Casimir bounds for Fe₈ as a sulfide-bridged trigonal prism with both ends capped

Sites 1, 8 are Fe²⁺ (s = 2); sites 2…7 are Fe³⁺ (s = 5/2). H = Σ J Sᵢ·Sⱼ over 15 bonds (model values, cm⁻¹):
J = 300 on 2–3, 2–4, 3–4, 5–6, 5–7, 6–7
J = 250 on 1–2, 1–3, 1–4, 2–5, 3–6, 4–7, 5–8, 6–8, 7–8
Bound E₀, the lowest of its 1,166,400 energies, by splitting H into solvable pieces.

Bounds are rounded outwards (lower ones down, upper ones up). Gaps, the slack and its shares come from the printed numbers.

If H is a sum of pieces, E₀ is at least the sum of their lowest eigenvalues. S(A) sums the spins on the sites A, so S(A)² = Σ s(s+1) + 2Σ Sᵢ·Sⱼ. Two such spins of sizes a and b, coupled to c (written a ⊗ b → c), have S(A)·S(B) = [c(c+1) − a(a+1) − b(b+1)]/2. Images are under the 12 symmetries generated by (3 4)(6 7), (2 3)(5 6) and (1 8)(2 5)(3 6)(4 7).

Minimizing each bond, E₀ ≥ −6×250×2×(5/2 + 1) − 6×300×(5/2)×(5/2 + 1) − 3×250×(5/2)×(5/2 + 1) = −32812.5. That would need S₂·S(1,3,4,5) = −7 − 3×8.75 = −33.25, below its minimum −26.25.

A star is a site with some of its neighbours. A linear program shares the couplings among stars:
  125 S₂·S(1,3,4,5) ≥ −125×(5/2)×(19/2 + 1) = −3281.25 [6 images]
  100 S₁·S(2,3,4) ≥ −100×2×(15/2 + 1) = −1700; likewise S₈·S(5,6,7)
  25 S₂·S(1,3,4) ≥ −25×(5/2)×(7 + 1) = −500; likewise S₃·S(1,2,4), S₄·S(1,2,3), S₅·S(6,7,8), S₆·S(5,7,8) and S₇·S(5,6,8)
Pairs in several pieces get their full J: 125 + 100 + 25 = 250 on 1–2; 2×125 + 2×25 = 300 on 2–3; 2×125 = 250 on 2–5 (and pairs equivalent by symmetry). So E₀ ≥ −6×3281.25 − 2×1700 − 6×500 = −26087.5. No weights do better: ⟨Sᵢ·Sⱼ⟩ = −17/3 on 1–2, 1–3, 1–4, 5–8, 6–8, 7–8; −43/6 on 2–3, 2–4, 3–4, 5–6, 5–7, 6–7; −6.25 on 2–5, 3–6, 4–7 obeys all such inequalities at this energy. But it makes S(1,2,3,4)² = 32.25 + 2×(−3×17/3 − 3×43/6) = −44.75, below its minimum 0.75.

Adding triangles and tetrahedra:
  125 S(1,2,3,4)² ≥ 125×(1/2)×(3/2) = 93.75; likewise S(5,6,7,8)²
  25 S(2,3,4)² ≥ 25×(1/2)×(3/2) = 18.75; likewise S(5,6,7)²
  250 S₂·S₅ ≥ −250×(5/2)×(5/2 + 1) = −2187.5; likewise S₃·S₆ and S₄·S₇
Pairs in several pieces get their full J: 250 + 50 = 300 on 2–3 (and pairs equivalent by symmetry). Subtract the squares' s(s+1) terms, 250×6 + 900×8.75 = 9375. So E₀ ≥ 2×93.75 + 2×18.75 − 3×2187.5 − 9375 = −15712.5. Bicliques such as S(1,2)·S(3,4) gain nothing.

S(A)², S(B)² and S(A)·S(B) commute, so mixed pieces are solvable too, bonded or not:
  108 S₂·S(1,3,4,5) + 21 S(1,3,4,5)² is least at 5/2 ⊗ 11/2 → 3: 108×(−16.25) + 21×35.75 = −1004.25 [6 images]
  5 S₂·S(3,4,5) + S(3,4,5)² is least at 5/2 ⊗ 11/2 → 3: 5×(−16.25) + 35.75 = −45.5 [6 images]
  −42 S₂·S(6,7,8) + 14.5 S(6,7,8)² is least at 5/2 ⊗ 3 → 11/2: −42×7.5 + 14.5×12 = −141 [6 images]
  −2 S₂·S(6,7) + 0.5 S(6,7)² is least at 5/2 ⊗ 5 → 15/2: −2×12.5 + 0.5×30 = −10 [6 images]
  24 S₂·S₅ ≥ −24×(5/2)×(5/2 + 1) = −210; likewise S₃·S₆ and S₄·S₇
Pairs in several pieces get their full J: 108 + 2×42 + 2×29 = 250 on 1–2; 42 − 42 = 0 on 1–5; 2×108 + 42 + 29 + 2×5 + 2 + 1 = 300 on 2–3; 2×108 + 24 + 2×5 = 250 on 2–5; 2×42 + 2×2 − 2×2 − 2×42 = 0 on 2–6 (and pairs equivalent by symmetry). Subtract the squares' s(s+1) terms, 576×8.75 + 213×6 = 6318. So E₀ ≥ −6×1004.25 − 6×45.5 − 6×141 − 6×10 − 3×210 − 6318 = −14152.5.

Any state's mean energy bounds E₀ from above. A collinear state with 3, 4, 5, 8 down frustrates 1–2, 3–4, 5–8, 6–7 and gives −4×1875 − 3×1562.5 − 4×1250 + 2×1250 + 2×1875 = −10937.5. In a coupled state Sᵢ acts as gᵢS(A) (projection theorem), with g = 1 at first. Joining A to B adds the energy K times the product S(A)·S(B), where K = Σ J gᵢgⱼ over the bonds between them:
  Align S(1,5) to 9/2: g = 4/9 for s = 2 and 5/9 for s = 5/2.
  Align S(2,8) to 9/2: g = 4/9 for s = 2 and 5/9 for s = 5/2.
  Align S(3,7) to 5: g = 1/2.
  Align S(4,6) to 5: g = 1/2.
  S(1,5) with S(2,8), 9/2 ⊗ 9/2 → 0: product (0 − 24.75 − 24.75)/2 = −24.75, K = 2×250×(4/9)×(5/9) + 250×(5/9)×(5/9) = 16250/81, energy −89375/18.
  S(3,7) with S(4,6), 5 ⊗ 5 → 0: product (0 − 30 − 30)/2 = −30, K = 2×300×(1/2)×(1/2) + 2×250×(1/2)×(1/2) = 275, energy −8250.
So E₀ ≤ −89375/18 − 8250 < −13215, with S = 0.

method | certified E₀ | relative gap to −13597
15 bonds | ≥ −32813 | 141%
+ 74 stars | ≥ −26088 | 92%
+ 10 triangles and tetrahedra | ≥ −15713 | 16%
+ 9 bicliques | ≥ −15713 | 16%
27 pieces as above | ≥ −14153 | 4.1%
best mixed pieces found (0.1 s) | ≥ −14132 | 3.9%
SDP, ⟨O†O⟩ ≥ 0 for O linear in the spins (6 moments, <0.1 s) | ≥ −15688 | 15%
SDP, O quadratic (59 moments, 0.1 s) | ≥ −13940 | 2.5%
collinear | ≤ −10937 | 20%
coupled | ≤ −13215 | 2.8%
matrix-product state (80 multiplets kept, S = 1, 3 s) | ≤ −13597 | 0

Uncertified ⟨Sᵢ·Sⱼ⟩, averaged over images, in the matrix-product state (coupled state in brackets): −1.60 (−2.04) on 1–2, −3.10 (−2.50) on 2–3, −7.48 (−7.55) on 2–5. The last split's slack, −13597 + 14152.5 = 555.5, divides among its pieces by how far their means in that state (from unrounded correlations) exceed their minima:
piece | mean | minimum | share with images
108 S₂·S(1,3,4,5) + 21 S(1,3,4,5)² | −964 | −1004.25 | 43%
−42 S₂·S(6,7,8) + 14.5 S(6,7,8)² | −117 | −141 | 26%
24 S₂·S₅ | −179.5 | −210 | 16%
5 S₂·S(3,4,5) + S(3,4,5)² | −37.9 | −45.5 | 8%
−2 S₂·S(6,7) + 0.5 S(6,7)² | −4.8 | −10 | 6%
Rounding makes the shares total 99%.